Weighted clusters for the spin-1 bilinear-biquadratic model on the octahedral lattice, b = 0.8

Spins 1 sit on the infinite octahedral lattice (corner-sharing octahedra, as the anions of a cubic perovskite). Its 3D cell has three sites (A1 to A3), and A2(−1,0,0) is A2 shifted by (−1,0,0) cells. Each cell's twelve bonds are equivalent, with J = 1: A1–A2, A1–A2(−1,0,0), A1–A2(0,0,1), A1–A2(−1,0,1), A1–A3, A1–A3(−1,0,0), A1–A3(0,1,0), A1–A3(−1,1,0), A2–A3, A2–A3(0,1,0), A2–A3(0,0,−1), A2–A3(0,1,−1).
H = Σ J [Sᵢ·Sⱼ + b (Sᵢ·Sⱼ)²] counts each bond once, with b = 0.8 and ħ = 1. Bound the ground-state energy per site, e.

Bounds are rounded outwards (lower ones down, upper ones up). Unless stated otherwise, gaps and percentages come from the printed numbers.

Let c be the mean of ⟨S·S⟩ over the bonds and q that of ⟨(S·S)²⟩ over the bonds. Then e = 4c + 3.2 q. One bond has S·S = −2, −1, 1 at total spin 0, 1, 2, with levels 1.2, −0.2, 1.8. Term by term, e ≥ −4 × 0.2 = −0.8000.

Any state bounds e from above. These repeat a unit along the given cell vectors, perhaps with commuting or disjoint gates on top, so that interval arithmetic can evaluate them on the infinite lattice.
optimized unit | repeated by | e ≤
three unentangled spins | (1,0,0) (0,1,0) (0,0,1) | 2.8364
two 6-site clusters | (1,1,−2) (1,0,1) (0,1,1) | 2.5534
one 6-site cluster joined by two 3-site gates | (1,1,0) (1,0,1) (0,1,1) | 2.4430

For Anderson's cluster bound, spread one cell's total couplings, 12 for c and 9.6 for q, over the matching terms in a cluster, to make an operator W. Averaged over its symmetry copies, ⟨W⟩ = 3e in the ground state, so e ≥ λ/3 for its lowest eigenvalue λ. The weights can be tuned, and other terms added with weights that cancel over equivalent places, since neither changes that average. These are six of 36 clusters tried with tuned weights, each the best trade-off of bound and simplicity in its size range, except II, picked as a weaker contrast:
I, a bond with two of its twelve neighbours: A1, A2, A3, A3(0,1,0)
II, a square: A1, A2, A1(0,0,−1), A2(−1,0,0)
III, A1 with four of its eight neighbours: A1, A2(−1,0,0), A3(−1,0,0), A3(−1,1,0), A2(−1,0,1)
IV, a triangle with four of its 15 neighbours: A1, A2, A3, A1(1,0,0), A3(0,1,0), A1(0,0,−1), A3(0,0,−1)
V, A1 with seven of its eight neighbours: A1, A2(−1,0,0), A3(−1,0,0), A3(−1,1,0), A2(−1,0,1), A2, A3, A3(0,1,0)
VI, a square with six of its 18 neighbours: A1, A2, A1(1,0,0), A2(0,0,1), A3, A3(0,1,0), A1(0,0,−1), A1(1,0,−1), A3(0,0,−1), A3(0,1,−1)

The table has certified lower bounds on e, with the number of free weights in brackets. The gap is from a row's best bound to the best trial state's energy, relative to 1.8237, that state's depth below the infinite-temperature energy 64/15.
cluster | sites | bonds | equal weights | tuned weights | added pair terms | added four-site terms | gap | seconds
I | 4 | 5 | 0.7089 | 1.0293 (2) | none free | none free | 78% | 0.1
II | 4 | 4 | 0.8622 | none free | none free | none free | 87% | <0.1
III | 5 | 8 | 1.0882 | 1.0886 (2) | none free | none free | 74% | 0.2
IV | 7 | 11 | 1.2504 | 1.6823 (12) | 1.6823 (14) | 1.6849 (37) | 42% | 0.9
V | 8 | 13 | 1.5056 | 1.8503 (14) | 1.8534 (26) | 1.8659 (101) | 32% | 10
VI | 10 | 20 | 1.5024 | 1.9787 (8) | 1.9892 (12) | not run | 25% | 14
On VI, tuned weights close 51% of the gap from 1.5024 and added pair terms 1.1%.

Number the sites of VI from 1 to 10. Each row's terms share its weight evenly.
for | terms | equal weight | mean in a ground state of that W | tuned weight
c | 1–2, 2–3, 2–5, 2–6 | 2.4 | −0.463 | 5.86
c | 1–4, 3–4, 4–5, 4–6 | 2.4 | −0.654 | 0.19
c | 1–5, 1–6, 3–5, 3–6 | 2.4 | −0.649 | 0.16
c | 2–7, 2–8, 2–9, 2–10 | 2.4 | −0.529 | 5.65
c | 7–9, 7–10, 8–9, 8–10 | 2.4 | −0.628 | 0.14
q | 1–2, 2–3, 2–5, 2–6 | 1.92 | 1.274 | 4.71
q | 1–4, 3–4, 4–5, 4–6 | 1.92 | 1.173 | 0.26
q | 1–5, 1–6, 3–5, 3–6 | 1.92 | 1.153 | −0.11
q | 2–7, 2–8, 2–9, 2–10 | 1.92 | 1.271 | 4.84
q | 7–9, 7–10, 8–9, 8–10 | 1.92 | 1.131 | −0.1
Equal weights let c be −0.654 on 1–4 but −0.463 on the equivalent 1–2. Tuning gives these two terms the weights 0.048 and 1.5, and both means become −0.547 in a mixture of the tuned W's lowest states. For total Sᶻ = 0, 1, 2, 3, 4, W's lowest levels are 5.9351, 5.9351, 5.9351, 5.9359, 5.9419, and no other sector goes below the least of them. With these rounded weights, interval Cholesky factorization proves W ≥ 5.9351, so e ≥ 1.9783. The table's 1.9787 comes from a separate certificate, with the weights tuned to seven decimals.

That optimum still tells apart operators that the lattice makes equivalent. Added terms equalize the sets (a) and (b) in turn.
set | added terms | mean just before its turn | weight
(a) | S·S on 1–3, 5–6 | 0.860 | 0.08
(a) | S·S on 2–4 | 0.623 | −0.153
(a) | S·S on 7–8, 9–10 | 0.873 | 0.073
(b) | (S·S)² on 1–3, 5–6 | 1.151 | −0.028
(b) | (S·S)² on 2–4 | 1.250 | 0.064
(b) | (S·S)² on 7–8, 9–10 | 1.127 | −0.036
The ten earlier weights are now 5.882, 0.062, 0.174, 5.725, 0.157, 4.668, 0.388, −0.137, 4.805, −0.124. With this rounding, W ≥ 5.9666, so e ≥ 1.9888, a gain of 0.0105. With unrounded weights, the two steps bring 84% and 16% of the gain. The table's 1.9892 comes from a separate certificate, with the weights tuned to seven decimals.

The best lower bound is the table's entry for VI with added pair terms, whose certificate isn't printed. So 1.9892 ≤ e ≤ 2.4430, which is 0.3934 to 0.8472 below the unentangled state's 2.8364. Diagonalizing 12 sites with periods (1,1,1) (1,1,−1) (1,−1,1) gives an uncertified 2.0205.
uncertified mean | optimum of cluster VI | best trial state | difference × coefficient in e
c | −0.5378 | −0.4734 | 0.2576
q | 1.2939 | 1.3552 | 0.1962
The last column adds up to 0.4538, which is cluster VI's gap.

Retuning cluster V, without added terms, at other values of b gives these bounds, beside its uncertified means:
b | e ≥ | c | q
0.2 | −1.4411 | −0.66 | 1.49
0.4 | −0.2877 | −0.63 | 1.40
0.6 | 0.8047 | −0.60 | 1.33
1 | 2.8571 | −0.47 | 1.19
1.2 | 3.6798 | −0.31 | 1.02
1.6 | 5.3054 | −0.29 | 1.01
Used as a trial state at another b, the original ground state has energy e + (4q)(b − 0.8), which can't be below that row's bound. Since e ≤ 2.4430, b = 0.2 gives q ≤ (−1.4411 − 2.4430)/(−2.4) ≤ 1.619.